Building the Kantorovich potential of five electrons on 13 sites of a simple cubic lattice

A finite lattice model has five electrons, at most one per site. The sites are A (0,0,0), B (1,0,0), C (2,0,0), D (1,1,0), E (2,1,0), F (0,0,1), G (1,0,1), H (2,0,1), J (1,1,1), K (2,1,1), L (1,0,2), M (1,1,2), P (2,1,2). The softened Coulomb pair energy 120/√(r² + 1) is rounded to w = 85, 69, 60, 54, 49, 45, 38 at squared distances r² = 1, 2, 3, 4, 5, 6, 9. The mean occupations are ρ = A 0.3, B 0.2, C 0.2, D 0.2, E 0.3, F 0.95, G 0.4, H 0.35, J 0.4, K 0.95, L 0.2, M 0.25, P 0.3. A plan is a mixture of configurations (lists of occupied sites) with these means, and V is the least mean repulsion of any plan. No quantum state with these occupations has less.

The pair energies are
   B  C  D  E  F  G  H  J  K  L  M  P
A 85 54 69 49 85 69 49 60 45 49 45 38
B    85 85 69 69 85 69 69 60 54 49 45
C       69 85 49 69 85 60 69 49 45 49
D          85 60 69 60 85 69 49 54 49
E             45 60 69 69 85 45 49 54
F                85 54 69 49 69 60 45
G                   85 85 69 85 69 60
H                      69 85 69 60 69
J                         85 69 85 69
K                            60 69 85
L                               85 69
M                                  85

Given any potential u on the sites, call a configuration's repulsion minus its sum of u its net energy. If c is the lowest of the 1287 net energies, averaging gives V ≥ c + Σ u_i ρ_i. Start from the Hartree potential Σ_{j≠i} w_ij ρ_j, rounded: u = A 281, B 325, C 302, D 320, E 299, F 244, G 346, H 321, J 342, K 271, L 309, M 305, P 291. The lowest are ACDLP, ACJLP, with c = 544 − 281 − 302 − 320 − 309 − 291 = −959, so V ≥ −959 + 1465.55 = 506.55.

If every lowest configuration has at most k electrons in a set S, but ρ(S) > k, raising u on S by δ gains δ(ρ(S) − k), until a fuller configuration ties. Each step scans many sets for an S with a large gain. It lists the configurations that are lowest, then one that ties with them soonest and its present net energy.
1. S = FK has ρ = 1.9 but gets none from ACDLP, ACJLP. CDFLP has 1 there, at 557 − 302 − 320 − 244 − 309 − 291 = −909, so δ = 50. Now u = (281, 325, 302, 320, 299, 294, 346, 321, 342, 321, 309, 305, 291), c = −959, V ≥ 601.55.
2. S = FGHJKLMP has ρ = 3.8 but gets at most 3 from ACDLP, ACJLP, CDFLP. BFHJP has 4 there, at 627 − 325 − 294 − 321 − 342 − 291 = −946, so δ = 13. Now u = (281, 325, 302, 320, 299, 307, 359, 334, 355, 334, 322, 318, 304), c = −998, V ≥ 611.95.
3. S = EFGK has ρ = 2.6 but gets at most 1 from ACJLP, BFHJP, CDFLP. BFHKM has 2 there, at 624 − 325 − 307 − 334 − 334 − 318 = −994, so δ = 4. Now u = (281, 325, 302, 320, 303, 311, 363, 334, 355, 338, 322, 318, 304), c = −1002, V ≥ 618.35.
4. S = AF has ρ = 1.25 but gets 1 from BFHJP, BFHKM, CDFLP. AEFHM has 2 there, at 565 − 281 − 303 − 311 − 334 − 318 = −982, so δ = 20. Now u = (301, 325, 302, 320, 303, 331, 363, 334, 355, 338, 322, 318, 304), c = −1022, V ≥ 623.35.
5. S = ABCDEFGHJK has ρ = 4.25 but gets at most 4 from AEFHM, BFHJP, BFHKM, CDFLP. AFHJK has 5 there, at 650 − 301 − 331 − 334 − 355 − 338 = −1009, so δ = 13. Now u = (314, 338, 315, 333, 316, 344, 376, 347, 368, 351, 322, 318, 304), c = −1074, V ≥ 626.6.
6. S = EKP has ρ = 1.55 but gets 1 from AEFHM, AFHJK, BFHJP, BFHKM. AEFHP has 2 there, at 557 − 314 − 316 − 344 − 347 − 304 = −1068, so δ = 6. Now u = (314, 338, 315, 333, 322, 344, 376, 347, 368, 357, 322, 318, 310), c = −1080, V ≥ 629.9.
7. S = CEGJKLM has ρ = 2.7 but gets at most 2 from AEFHM, AEFHP, AFHJK, BFHJP, BFHKM, DFGKP. AEGKM has 4 there, at 609 − 314 − 322 − 376 − 357 − 318 = −1078, so δ = 2/2 = 1. Now u = (314, 338, 316, 333, 323, 344, 377, 347, 369, 358, 323, 319, 310), c = −1082, V ≥ 630.6.
8. S = EFK has ρ = 2.2 but gets 2 from AEFHM, AEGKM, AFHJK, BFHKM, CDFKL, CFJKL, DFGKP, EFGJP. AEFKL has 3 there, at 581 − 314 − 323 − 344 − 358 − 323 = −1081, so δ = 1. Now u = (314, 338, 316, 333, 324, 345, 377, 347, 369, 359, 323, 319, 310), c = −1084, V ≥ 630.8.
9. S = CEHKP has ρ = 2.1 but gets 2 from AEFHM, AEFKL, AEGKM, AFHJK, BEFKL, BFHKM, CDFKL, CFJKL, DFGKP, EFGJP, EFGKM. AEFHP has 3 there, at 557 − 314 − 324 − 345 − 347 − 310 = −1083, so δ = 1. Now u = (314, 338, 317, 333, 325, 345, 377, 348, 369, 360, 323, 319, 311), c = −1086, V ≥ 630.9.
10. S = ABCFG has ρ = 2.05 but gets at most 2 from AEFHM, AEFHP, AEFKL, AEGKM, AFHJK, BEFKL, BFHKM, CDFKL, CFJKL, DFGKP, EFGJP, EFGKM, EFHJP. ACFKM has 3 there, at 570 − 314 − 317 − 345 − 360 − 319 = −1085, so δ = 1. Now u = (315, 339, 318, 333, 325, 346, 378, 348, 369, 360, 323, 319, 311), c = −1088, V ≥ 630.95.

No set is short now, yet the lowest configurations still can't be mixed into ρ. Maximizing over all potentials at once, a linear program, gives u = (311, 339, 322, 333, 329, 342, 375, 349, 369, 367, 316, 315, 311), c = −1088 and V ≥ 631.35. Its lowest configurations do yield a plan, which attains that bound:
probability | configuration | repulsion | sum of u
0.25 | AFHJK | 85 + 49 + 60 + 45 + 54 + 69 + 49 + 69 + 85 + 85 = 650 | 1738
0.2 | DFGKP | 60 + 69 + 69 + 49 + 85 + 49 + 45 + 69 + 60 + 85 = 640 | 1728
0.1 | BEFKL | 69 + 69 + 60 + 54 + 45 + 85 + 45 + 49 + 69 + 60 = 605 | 1693
0.1 | CFJKL | 49 + 60 + 69 + 49 + 69 + 49 + 69 + 85 + 69 + 60 = 628 | 1716
0.05 | AEGKM | 49 + 69 + 45 + 45 + 60 + 85 + 49 + 69 + 69 + 69 = 609 | 1697
0.05 | BEFKM | 69 + 69 + 60 + 49 + 45 + 85 + 49 + 49 + 60 + 69 = 604 | 1692
0.05 | BFHKM | 69 + 69 + 60 + 49 + 54 + 49 + 60 + 85 + 60 + 69 = 624 | 1712
0.05 | CFGKM | 49 + 69 + 69 + 45 + 85 + 49 + 60 + 69 + 69 + 69 = 633 | 1721
0.05 | CFGKP | 49 + 69 + 69 + 49 + 85 + 49 + 45 + 69 + 60 + 85 = 629 | 1717
0.05 | EFGKM | 45 + 60 + 85 + 49 + 85 + 49 + 60 + 69 + 69 + 69 = 640 | 1728
0.05 | EFHJP | 45 + 69 + 69 + 54 + 54 + 69 + 45 + 69 + 69 + 69 = 612 | 1700
Hence V = 0.25·650 + 0.2·640 + 0.1·605 + 0.1·628 + 0.05·609 + 0.05·604 + 0.05·624 + 0.05·633 + 0.05·629 + 0.05·640 + 0.05·612 = 631.35, which is 101.43 below the mean field, Σ_{i<j} w_ij ρ_i ρ_j ≈ 732.78. Relative to that 101.43, the gap was 123% initially, 19% after step 2, 4.7% after step 5, 0.54% after step 8 and 0.39% after step 10.

A state with this density exceeds V by its mean net energy above c. The next configurations are ACFKM (1 above), ACGKM (1 above), BEFJP (1 above), EFGKP (1 above), ACFJK (2 above) and CDFKM (2 above), which ties with two others. So any state with this density, quantum or classical, whose repulsion is at most 631.45 has at least 90% of its probability on the 13 lowest ones.